Random pinning in a harmonic comb: the zero-point energy

Atoms of mass 1 (A) and 3 (B) on the infinite comb (a backbone of A sites, each with one B site hanging from it) have one displacement x each. An A site (1/2 of all) has 2 backbone bonds and 1 tooth bond, and a B site has 1 tooth bond. A bond costs ½K(x_i − x_j)², with K = 2 (backbone) and 1 (tooth), and each B site has a tether x². Independently, with probability 1/3, each tether is removed.
Bound the quantum ground-state energy per atom, e, with ħ = 1.

Bounds and ranges, including those in percent, are rounded outwards (lower ends down, upper ends up). Gaps and other percentages come from the printed bounds.

Let ξ = 1 or 0 be the factor on a tether's stiffness, so that ξ_k = ⟨ξᵏ⟩ = 2/3 for every k ≥ 1. With D the force-constant matrix in mass-weighted coordinates, e = ½ tr √D per atom. This is 0.772982 to 0.772983 if every ξ = 1, and 0.652842 to 0.652901 if every ξ = 0. It is jointly concave in the ξ's and, as a trace norm, jointly convex in their square roots. By Jensen's inequality, the uniform crystal with ξ = 2/3 gives e ≤ 0.7416, and that with ξ = 4/9 = ⟨√ξ⟩² gives e ≥ 0.7175. Raising one ξ lowers D^(−1/2), and with it the slope of e in any other, so e is also concave in the probability. Two pure domains thus give e ≥ 2/3 × 0.772982 + 1/3 × 0.652842 ≥ 0.7329.

At most μ₀ = 1 mode per atom can have ω > 0. The moments μ_k = tr Dᵏ per atom are sums over closed walks on the atoms. Staying has the weight 5/m on A and (1 + 2ξ)/m on B, and stepping along a bond −K/m. Using one tether j times brings a factor ξ_j:
μ₁ = 8/3 + (1/3)ξ₁ = 26/9
μ₂ = 152/9 + (2/9)ξ₁ + (2/9)ξ₂ = 464/27
μ₃ = 3380/27 + (4/9)ξ₁ + (2/9)ξ₂ + (4/27)ξ₃ = 10184/81
μ₄ = 79688/81 + (208/81)ξ₁ + (4/9)ξ₂ + (16/81)ξ₃ + (8/81)ξ₄ = 239600/243

Now 2e sums ω over the modes, and μ_k sums ω²ᵏ. By Hölder's inequality, e ≤ ½√(μ₀μ₁) ≤ 0.8499 and e ≥ ½√(μ₁³/μ₂) ≥ 0.5922. Polynomials that are nonnegative for ω ≥ 0 and have no odd power beyond ω, summed over the modes, do better:
(ω − 1)²(ω − 3)²(ω² + 8ω + 19) = ω⁶ − 23ω⁴ + 235ω² − 384ω + 171 ≥ 0, so 768e ≤ 171μ₀ + 235μ₁ − 23μ₂ + μ₃, or e ≤ 0.7557.
ω(ω − 1.5)²(ω − 3)²(44ω³ + 396ω² + 1251ω + 1458) = 44ω⁸ − 1026ω⁶ + 8322.75ω⁴ − 33716.25ω² + 29524.5ω ≥ 0, so 59049e ≥ 33716.25μ₁ − 8322.75μ₂ + 1026μ₃ − 44μ₄, or e ≥ 0.6771.

Such polynomials with n double roots need the moments up to μ_2n, and the best roots are Gauss nodes. The moments are exact, from an expansion in the fluctuations of ξ with the listed number of terms.
n | μ_2n/μ_(2n−1) | terms | e ≥ | e ≤ | gap/upper bound | seconds from n − 1 to n
2 | 7.84 | 15 | 0.682 | 0.753 | 9.4% | 0.001
3 | 8.27 | 28 | 0.7118 | 0.7407 | 3.9% | 0.001
4 | 8.47 | 48 | 0.7217 | 0.7371 | 2.1% | 0.001
5 | 8.58 | 78 | 0.7261 | 0.7353 | 1.3% | 0.001
6 | 8.66 | 124 | 0.7286 | 0.7345 | 0.80% | 0.001
8 | 8.76 | 304 | 0.73195 | 0.73388 | 0.26% | 0.002
10 | 8.81 | 697 | 0.73308 | 0.73378 | 0.095% | 0.003
12 | 8.85 | 1526 | 0.73337 | 0.73373 | 0.049% | 0.005
14 | 8.88 | 3253 | 0.733534 | 0.733710 | 0.024% | 0.008
16 | 8.90 | 6778 | 0.733611 | 0.733701 | 0.012% | 0.01
In all, 0.733611 ≤ e ≤ 0.733701.

The random mixture lies 0.08% to 0.11% above two pure domains. At other probabilities, with n = 15 or the domains for the lower bound:
probability | μ₁ | μ₂ | e ≥ | e ≤ | excess over domains
0.1 | 89/30 | 778/45 | 0.761219 | 0.761237 | 0.032% to 0.036%
0.25 | 35/12 | 155/9 | 0.743480 | 0.743560 | 0.06% to 0.09%
0.5 | 17/6 | 154/9 | 0.713648 | 0.713906 | 0.09% to 0.14%
0.75 | 2.75 | 17 | 0.68334 | 0.68393 | 0.06% to 0.16%
0.9 | 2.7 | 254/15 | 0.66485 (domains) | 0.66571 | at most 0.13%